Band bottom of a tetragonal array of quantum dots with space group P4/mmm

A particle in the infinite continuum has H = −∇²/(4π²) + V. The cell is spanned by perpendicular vectors of lengths 1, 1 and 1.5. With centres in fractional coordinates, V = −0.6 in a ball of radius 0.36 centred at (0, 0, 0); and V = 0 elsewhere. Bound its least energy E₀.

Bounds are rounded outwards (lower ones down, upper ones up), and each term in a sum's upper bound is rounded up. Percentage widths come from the printed numbers.

The balls fill f = (4π/3)×0.36³/1.5 ≈ 0.130288 of the cell. So ⟨V⟩ ≈ −0.078173, its variance is σ² ≈ 0.04079, and −0.6 ≤ E₀ ≤ −0.0781. Wave vectors are listed in the reciprocal basis, so exp(2πi G·r) is periodic for integers G = (h, j, l), and |G|² = h² + j² + (4/9)l². The ground state is periodic, and every wave but the constant has kinetic energy t = |G|² ≥ 4/9. Temple's bound fails, since 4/9 − 0.6 doesn't exceed ⟨V⟩. Capping all those t at 4/9 lowers H to 4/9 + V minus 4/9 times the projector on the constant. So E is a lower bound if 4/9 + V − E is positive, with harmonic mean at least 4/9. At E = −0.2798 that mean is 1/(0.130288/(4/9 − 0.3202) + 0.869712/(4/9 + 0.2798)) ≈ 0.44454.

The Fourier coefficients are V(G) = V f F S, where F = 3(sin x − x cos x)/x³ at x = 2π|G| × radius, and S is the mean of exp(−2πi G·r) over the centres. Let w sum |V(G)|² over a set of equivalent G, so that by Parseval the w total σ². Off the constant, H ≥ t − 0.6, so by the Schur complement any E below −7/45 with Σ w/(t − 0.6 − E) ≤ ⟨V⟩ − E is a lower bound. Try E = −0.2216, with F and w calculated from unrounded values:

G | count | t | x | F | S | w | w/(t − 0.3784) ≤
(0, 0, 1) | 2 | 4/9 | 1.51 | 0.790 | 1 | 0.007634 | 0.11559
(1, 0, 0) | 4 | 1 | 2.26 | 0.573 | 1 | 0.008039 | 0.01294
(1, 0, 1) | 8 | 13/9 | 2.72 | 0.431 | 1 | 0.009100 | 0.00854
(0, 0, 2) | 2 | 16/9 | 3.02 | 0.341 | 1 | 0.00142 | 0.00102
(1, 1, 0) | 4 | 2 | 3.20 | 0.287 | 1 | 0.00202 | 0.00125
(1, 1, 1) | 8 | 22/9 | 3.54 | 0.195 | 1 | 0.00186 | 0.00091
(1, 0, 2) | 8 | 25/9 | 3.77 | 0.138 | 1 | 0.000929 | 0.00039
(1, 1, 2) | 8 | 34/9 | 4.40 | 0.015 | 1 | 1.05×10⁻⁵ | 0.00001

The remaining 0.009778, or 24% of σ², has t ≥ 4 and adds at most 0.00270. The total, 0.14335, is under ⟨V⟩ − E ≥ 0.14342, so E₀ ≥ −0.2216, which beats −0.2798.

In real space, cut out a ball of radius 0.5 around each dot, with a free (Neumann) wall, which can only lower the energy. These don't overlap, and H ≥ 0 between them. At E = −0.2555 the radial solution sin(qr)/r has q ≈ 3.68786, no node, and u′/u ≈ −1.8629 at r = 0.36. The outer solution, with decay rate 3.17596 and no slope at the wall, has the lower value −1.8632 there. Joined, they make a positive u with Hu ≥ Eu, so E₀ ≥ −0.2555, which is no better than −0.2216.

Now keep all waves below t = Λ, and write [g] for a function's matrix in them. Schur's bound subtracts ([V²] − [V]²)/(Λ − 0.6 − E) from [V]. Capping the kinetic energy at Λ replaces [V] by [1/(Λ + V − E)]⁻¹ − Λ + E, since a positive g is at least [1/g]⁻¹. Either way, E is a lower bound if t plus that matrix has no eigenvalue below E.

waves | Λ | Ritz (upper) | Schur | capped | width/(⟨V⟩ − E₀) | time
1 | 4/9 | −0.07 | −0.33 | −0.28 | 417% | 3 ms
17 | 2 | −0.121 | −0.142 | −0.138 | 34% | 3 ms
45 | 4 | −0.1275 | −0.1320 | −0.1317 | 8.3% | 5 ms
145 | 76/9 | −0.1281 | −0.1297 | −0.1297 | 3.2% | 21 ms
375 | 16 | −0.12844 | −0.12904 | −0.12903 | 1.2% | 0.2 s
1009 | 265/9 | −0.12859 | −0.12882 | −0.12882 | 0.46% | 2.0 s

So −0.12882 ≤ E₀ ≤ −0.12859. The table's percentages take ⟨V⟩ − E₀ as 0.050417. From 145 waves on, the width falls about as Λ^−1.6. The Ritz state has kinetic energy 0.067, and 33% of its weight in the balls, which fill 13%.

Second-order perturbation theory has Σw/t ≈ 0.01718 + 0.00804 + 0.00630 + 0.00080 + 0.00101 + 0.00076 + 0.00033 + 3×10⁻⁶, plus at most 0.00245. Its energy, in [−0.1151, −0.1125], is provably too high.

At other strengths:

V scaled by | ⟨V⟩ | capped, one wave | E₀ from 375 waves
−1 | 0.0782 | 0.0343 | [0.05285, 0.05307]
0.25 | −0.0195 | −0.0271 | [−0.02197, −0.02194]
1 | −0.0782 | −0.2798 | [−0.12903, −0.12844]
4 | −0.3127 | −2.0243 | [−1.3149, −1.3052]